Ternary alloy on the hcp lattice: how to share the energy among clusters

The infinite hcp lattice consists of the integer points (x, y, z) with x − y ≡ 0 mod 3 for even z and x − y ≡ 1 mod 3 for odd z, with metric R² = x² + xy + y² + 2z². Each site holds an atom X, Y or Z. An X or Y has the energy −μ, and a pair of them has V, labelled by its symmetry class and species. Z has no energy.

class | R² | example | pairs per site
1 | 3 | (0,0,0) to (1,1,0), Δz = 0 | 3
1′ | 3 | (0,0,0) to (1,0,1), Δz = ±1 | 3

Bound the ground-state energy per site, E₀, for (V₁_XX, V₁_YY, V₁_XY, V₁′_XX, V₁′_YY, V₁′_XY, μ_X, μ_Y) = (5, 5, −2, 4, 1, 4, 6, 10), (10, 6, 11, 3, 5, −5, 14, 29) and (3, 1, −3, −2, 1, 1, 7, 3).

With θ and P the fractions of sites and of ordered pairs that hold those species, the energy per site is E = 3V₁_XX P₁_XX + 3V₁_YY P₁_YY + 6V₁_XY P₁_XY + 3V₁′_XX P₁′_XX + 3V₁′_YY P₁′_YY + 6V₁′_XY P₁′_XY − μ_X θ_X − μ_Y θ_Y. If a cluster's energy ε averages to E over its symmetry images, then E₀ ≥ min ε. Equal shares divide each coefficient by the number of such terms in the cluster. Optimized shares, from a linear program, move weight between terms that are congruent under the lattice's symmetries. Consistent marginals also allow differences of congruent products that are not in H, which average to zero too. Every bound is checked exactly on all states. The clusters need not be nested, and a site's letter also stands for its value.

sites | cluster | terms in θ_X, θ_Y, P₁_XX, P₁_YY, P₁_XY, P₁′_XX, P₁′_YY, P₁′_XY | states up to symmetry
5 | a (1,0,−1), b (2,−1,0), c (0,0,0), d (1,1,0), e (1,0,1) | 5, 5, 3, 3, 6, 6, 6, 12 | 60
6 | a (0,0,0), b (1,1,0), c (−1,2,0), d (1,0,1), e (−1,1,1), f (0,2,1) | 6, 6, 6, 6, 12, 6, 6, 12 | 92
7 | a (2,−1,0), b (0,0,0), c (1,1,0), d (1,0,1), e (2,−1,2), f (0,0,2), g (1,1,2) | 7, 7, 6, 6, 12, 6, 6, 12 | 276
8 | a (1,0,−1), b (1,−2,0), c (2,−1,0), d (0,0,0), e (3,0,0), f (1,1,0), g (−1,2,0), k (1,0,1) | 8, 8, 9, 9, 18, 6, 6, 12 | 990

For (5, 5, −2, 4, 1, 4, 6, 10), take species X where x + y + 3z ≡ 0 mod 6; species Y for 1, 5; otherwise species Z (12-site cell). Its moments (θ_X, θ_Y, P₁_XX, P₁_YY, P₁_XY, P₁′_XX, P₁′_YY, P₁′_XY) are (1/6, 1/3, 0, 1/18, 1/9, 0, 1/9, 0), so E₀ ≤ −9/2. The table gives a lowest state of each cluster under equal shares, and its lower bounds. Gaps, in brackets, are relative to the ordering energy (a uniformly random configuration’s energy minus this one’s), 1 + 9/2 = 11/2. Consistent marginals gain nothing over optimized shares on these clusters. An entry “same” repeats the bound to its left.

sites | lowest state | equal | optimized
5 | ZZXYZ | −26/5 (13%) | −51/11 (2.5%)
6 | ZZYXZY | −29/6 (6.1%) | same
7 | ZXYZZXY | −46/7 (38%) | −51/11 (2.5%)
8 | YXZYYZXY | −41/6 (42%) | −51/11 (2.5%)

So −51/11 ≤ E₀ ≤ −9/2. On 5 sites equal shares pick ZZXYZ, which, averaged over the cluster's symmetries, gives ⟨bˣ⟩ = 1/3 but ⟨aˣ⟩ = 0 (aˣ is 1 if a holds X, and otherwise 0), although these are congruent.

For (10, 6, 11, 3, 5, −5, 14, 29), take species Z where 2x + 3z ≡ 0 mod 6; species X for 2, 4; otherwise species Y (6-site cell). Its moments are (1/3, 1/2, 1/6, 1/2, 0, 0, 0, 1/3), so E₀ ≤ −91/6. Gaps, in brackets, are relative to the ordering energy, −7/3 + 91/6 = 77/6. Consistent marginals gain nothing over optimized shares on these clusters.

sites | lowest state | equal | optimized
5 | XZYYX | −106/5 (47%) | −200/13 (1.7%)
6 | ZXXYYY | −91/6 | same
7 | YYYXYYY | −167/7 (68%) | −200/13 (1.7%)
8 | XZYYZYZX | −187/8 (64%) | −200/13 (1.7%)

So E₀ = −91/6.

For (3, 1, −3, −2, 1, 1, 7, 3), take species Y where x + y ≡ 0 mod 3; otherwise species X (6-site cell). Its moments are (2/3, 1/3, 1/3, 0, 1/3, 4/9, 1/9, 2/9), so E₀ ≤ −29/3. Gaps, in brackets, are relative to the ordering energy, −11/3 + 29/3 = 6. Consistent marginals gain nothing over optimized shares on these clusters.

sites | lowest state | equal | optimized
5 | XXXYX | −61/5 (42%) | −29/3
6 | XXYXXY | −61/6 (8.3%) | same
7 | XXYXXXY | −83/7 (37%) | −29/3
8 | XYXXYXYX | −29/2 (81%) | −29/3

So E₀ = −29/3. On 5 sites equal shares pick XXXYX, which gives ⟨aˣbʸ⟩ = 1/3 but ⟨aʸbˣ⟩ = 0.

The linear programs for the two largest clusters took 0.1 s on 7 sites and 0.3 s on 8 sites.